Zero-range trimers of two identical ¹⁷⁴Yb bosons and one ⁸⁷Rb atom

Two identical ¹⁷⁴Yb bosons and one ⁸⁷Rb atom are at rest in the continuum, with orbital angular momentum L = 0. Units are such that ħ²/2m = 1/2 and 1. The ¹⁷⁴Yb–⁸⁷Rb and ¹⁷⁴Yb–¹⁷⁴Yb pairs have zero-range s-wave forces, which act only while the third particle's wave number q is below Λ = 1. The scattering length is a₁ = −50, −100, −3000, ∞, 5000, 100 or 20 for the first, with a₂ = −300. Enclose the trimers' energies E = −B.

Bounds and ranges are rounded outwards (lower ends down, upper ends up), with λ and each entry of Schur's maximum rounded up. Percentage excesses come from the printed bounds.

Counting levels. Below the dimer threshold, the number of levels under −B equals the number of eigenvalues above 1 of the Skorniakov–Ter-Martirosian kernel K(q, q′) on 0 < q < Λ (Birman–Schwinger). With k = ħ²/2m, a pair ij and its spectator l have kinetic energy κp² + νq², where κ = kᵢ + kⱼ and ν = kₗ + kᵢkⱼ/κ, and d(q) is the pair's inverse scattering amplitude. Passing a particle k from a pair κ to a pair κ′ contributes w/(π sin φ) times the Legendre function Q₀(z) = artanh(1/z), where sin φ = k/√(κκ′) and w counts the exchanges:
¹⁷⁴Yb–⁸⁷Rb has κ = 3/2 and ν = 5/6, so d₁(q) = √((5/9)q² + (2/3)B) − 1/a₁;
¹⁷⁴Yb–¹⁷⁴Yb has κ = 1 and ν = 5/4, so d₂(q) = √((5/4)q² + B) − 1/a₂;
w = 1 and sin φ ≈ 0.6667 give K₁₁ ≈ 0.4775 Q₀[((3/2)q² + (3/2)q′² + B)/(2qq′)]/√(d₁(q) d₁(q′));
w = √2 and sin φ ≈ 0.4082 give K₁₂ ≈ 1.103 Q₀[(q² + (3/2)q′² + B)/(qq′)]/√(d₁(q) d₂(q′)).
K is symmetric, and its other blocks vanish. These decimals are rounded, and everything is calculated from the unrounded κ, ν and sin φ.

Scale invariance. At B = 1/a = 0 and without the cut-off, each block multiplies q^(is − 1/2) by 2w sinh(φs)/[s sin 2φ cosh(πs/2)], with q measured in units of √κ. At s = 0 these form the matrix [1.4685, 1.5958; 1.5958, 0], whose top eigenvalue is at most λ = 2.491. It falls to 1 at s₀ ∈ [1.03498, 1.03499], so when every a is infinite there is an Efimov tower, with energy ratios tending to exp(2π/s₀) ≈ 433.0. Since Q₀ is positive and falls as B grows, Schur's test rules out levels below −B if d(q) ≥ λq√(ν/κ) for all q < Λ. Take a₁ = −50. The worst q is Λ, so B ≤ max of κ(λΛ√(ν/κ) + 1/a)² − νΛ², that is of 4.23 and 6.49.

Sharper tests. A trace of K² or K⁴ below 1 also excludes levels. For two-sided bounds, K is interpolated at n Gauss points on each of about 6 panels (more at shallower depths). Analyticity bounds the error in the Hilbert–Schmidt norm by a δ ∝ 3⁻ⁿ, and no eigenvalue moves by more. For the lowest level:
test | B ≥ | B ≤ | its excess over the best lower bound | time
Schur's test | – | 6.49 | 16895% | <0.01 s
tr K² < 1 | – | 0.0574 | 50% | 0.07 s
tr K⁴ < 1 | – | 0.039599 | 3.7% | 0.06 s
n = 7, δ ≈ 0.065 | 0.016 | 0.056 | 47% | 0.1 s
n = 10, δ ≈ 0.0024 | 0.0376 | 0.0388 | 1.6% | 0.1 s
n = 14, δ ≈ 3.0×10⁻⁵ | 0.038180 | 0.038195 | 0.020% | 0.1 s
n = 19, δ ≈ 1.2×10⁻⁷ | 0.03818735 | 0.03818751 | 0.00042% | 0.2 s
At that level K's largest eigenvalues in size are about 1.000, −0.417, 0.205, −0.078 and 0.043; all but the 1 are slack in the traces. The leading eigenvector is 71% ¹⁷⁴Yb–⁸⁷Rb and 29% ¹⁷⁴Yb–¹⁷⁴Yb. As the depth below threshold shrinks, the three highest eigenvalues rise (uncertified; the trace runs over all, unrounded):
depth | first | second | third | tr K²
4 | 0.0546 | 0.00031 | 2.9×10⁻⁶ | 0.003475
0.4 | 0.4195 | 0.0281 | 0.00229 | 0.2072
0.04 | 0.9899 | 0.1999 | 0.0412 | 1.198
0.004 | 1.374 | 0.4635 | 0.1488 | 2.506
0.0004 | 1.553 | 0.6782 | 0.2802 | 3.522
4×10⁻⁶ | 1.620 | 0.8176 | 0.4172 | 4.251
4×10⁻⁸ | 1.621 | 0.8235 | 0.4281 | 4.306

The spectrum, with n = 19 (14 for the last column) and up to five levels. Depths are measured from the threshold.
a₁ | threshold B | depths of the levels | any other is shallower than
−50 | 0 | [0.03818, 0.03819] | 8×10⁻¹⁰
−100 | 0 | [0.04166, 0.04167] | 8×10⁻¹⁰
−3000 | 0 | [0.04518, 0.04519]; [7.938×10⁻⁵, 7.939×10⁻⁵] | 8×10⁻¹⁰
∞ | 0 | [0.04531, 0.04532]; [8.546×10⁻⁵, 8.547×10⁻⁵]; [2.101×10⁻⁸, 2.103×10⁻⁸] | 8×10⁻¹⁰
5000 | 6.000×10⁻⁸ | [0.04538, 0.04539]; [8.915×10⁻⁵, 8.916×10⁻⁵]; [1.255×10⁻⁷, 1.256×10⁻⁷] | 8×10⁻¹⁰
100 | 0.0001500 | [0.04896, 0.04897]; [0.0002163, 0.0002164] | 2×10⁻⁸
20 | 0.003750 | [0.06222, 0.06223]; [0.0001220, 0.0001221] | 4×10⁻⁷
At a₁ = −50, −100 and −3000 the trimer is Borromean, as no pair binds.